Two equal rooms joined by two doors

The hard box 0 < x < 12, 0 < y < 9 has a thin hard wall at x = 6, open for 0 < y < 3 and 4 < y < 5. Bound the lowest levels of the continuum −∇².

Bounds, including those on the lowest level's shift, are rounded outwards (lower ones down, upper ones up). Gaps and the shift come from the printed numbers.

Without the wall, the first levels are 25π²/1296 = 0.1904 and 13π²/324 = 0.3960. With the doors shut, the first is 13π²/324 = 0.3960. At energy E, the mode sin qy with q = mπ/9 has κ = √(q² − E), and with unit value at the wall and zero at both ends, its slope drops there by D = 2κ coth 6κ.

Weinstein's method lowers the levels by relaxing ψ = 0 on the wall to the single condition ∫gψ dy = 0. Take g = 12 on (3, 3.25), 5 on (3.25, 3.75), 10 on (3.75, 4), 12 on (5, 5.25) and 2 on (5.25, 9), so that G = ∫g sin qy dy = [12 cos(3q) − 7 cos(13q/4) + 5 cos(15q/4) − 10 cos(4q) + 12 cos(5q) − 10 cos(21q/4) − 2 cos(9q)]/q. At E = 0.359:

m | κ | D | G | G²/D ≤
1 | 0.486984i | −4.3618 | 14.6210 | −49.01
2 | 0.3583 | 0.7363 | −1.504 | 3.08
3 | 0.8588 | 1.718 | −2.717 | 4.30
4 | 1.261 | 2.522 | −5.552 | 12.23
5 | 1.6393 | 3.279 | −0.056 | 0.01
6 | 2.007 | 4.014 | 1.403 | 0.50
7 | 2.369 | 4.738 | 6.055 | 7.74
8 | 2.7275 | 5.455 | 0.510 | 0.05
9 | 3.084 | 6.168 | −5.234 | 4.45
10 | 3.439 | 6.878 | −4.119 | 2.47

The later terms add at most 13.16, for a total of at most −1.02. A negative total means that the constraint removes the one level below E, so λ₁ ≥ 0.359. From above, let ψ solve −∇²ψ = Eψ in each room. Across the doors it is piecewise linear, with 0 at the ends and 3 at 1.5, 3 at 2.5 and 2 at 4.5. Its transform is F = [2 sin(3q/2) + 6 sin(5q/2) − 6 sin(3q) − 4 sin(4q) + 8 sin(9q/2) − 4 sin(5q)]/q². At E = 0.371:

m | κ | D | F | F²D ≤
1 | 0.49915i | −6.757 | 4.281 | −123.8
2 | 0.3412 | 0.7055 | 5.016 | 17.8
3 | 0.8518 | 1.704 | 3.582 | 21.9
4 | 1.2564 | 2.513 | 2.501 | 15.8
5 | 1.6356 | 3.271 | 1.121 | 4.2
6 | 2.004 | 4.008 | −1.185 | 5.7
7 | 2.3663 | 4.733 | −2.094 | 20.8
8 | 2.7253 | 5.451 | −0.394 | 0.9
9 | 3.082 | 6.164 | 1.216 | 9.2
10 | 3.437 | 6.874 | 0.601 | 2.5

The later terms add at most 22.6, for a total of at most −2.4. This has the sign of ∫|∇ψ|² − Eψ², so λ₁ ≤ 0.371. With several functions of each kind the sums become matrices, whose negative eigenvalues count the levels. The first row below starts afresh, with a constant g on each piece of wall and a single hat function in each door, and later rows subdivide these, most finely near the wall's tips. Levels that the first row already fixes to within 0.05% are left out.

functions g, ψ | λ₁ | λ₃ | λ₅ | λ₁'s gap/shift | time
2, 2 | 0.350 to 0.376 | 0.691 to 0.717 | 1.021 to 1.097 | 87% | 0.1 s
8, 6 | 0.3637 to 0.3682 | 0.6986 to 0.7044 | 1.051 to 1.066 | 15% | 0.2 s
16, 14 | 0.3653 to 0.3665 | 0.7008 to 0.7021 | 1.055 to 1.060 | 4.0% | 0.2 s
33, 32 | 0.365855 to 0.365945 | 0.7013 to 0.7015 | 1.057 to 1.058 | 0.30% | 0.4 s

The shift of λ₁ from the shut room is 0.03005 to 0.03015, and the table divides by the first. This shift is also the splitting from the lowest odd state, since that ignores the doors.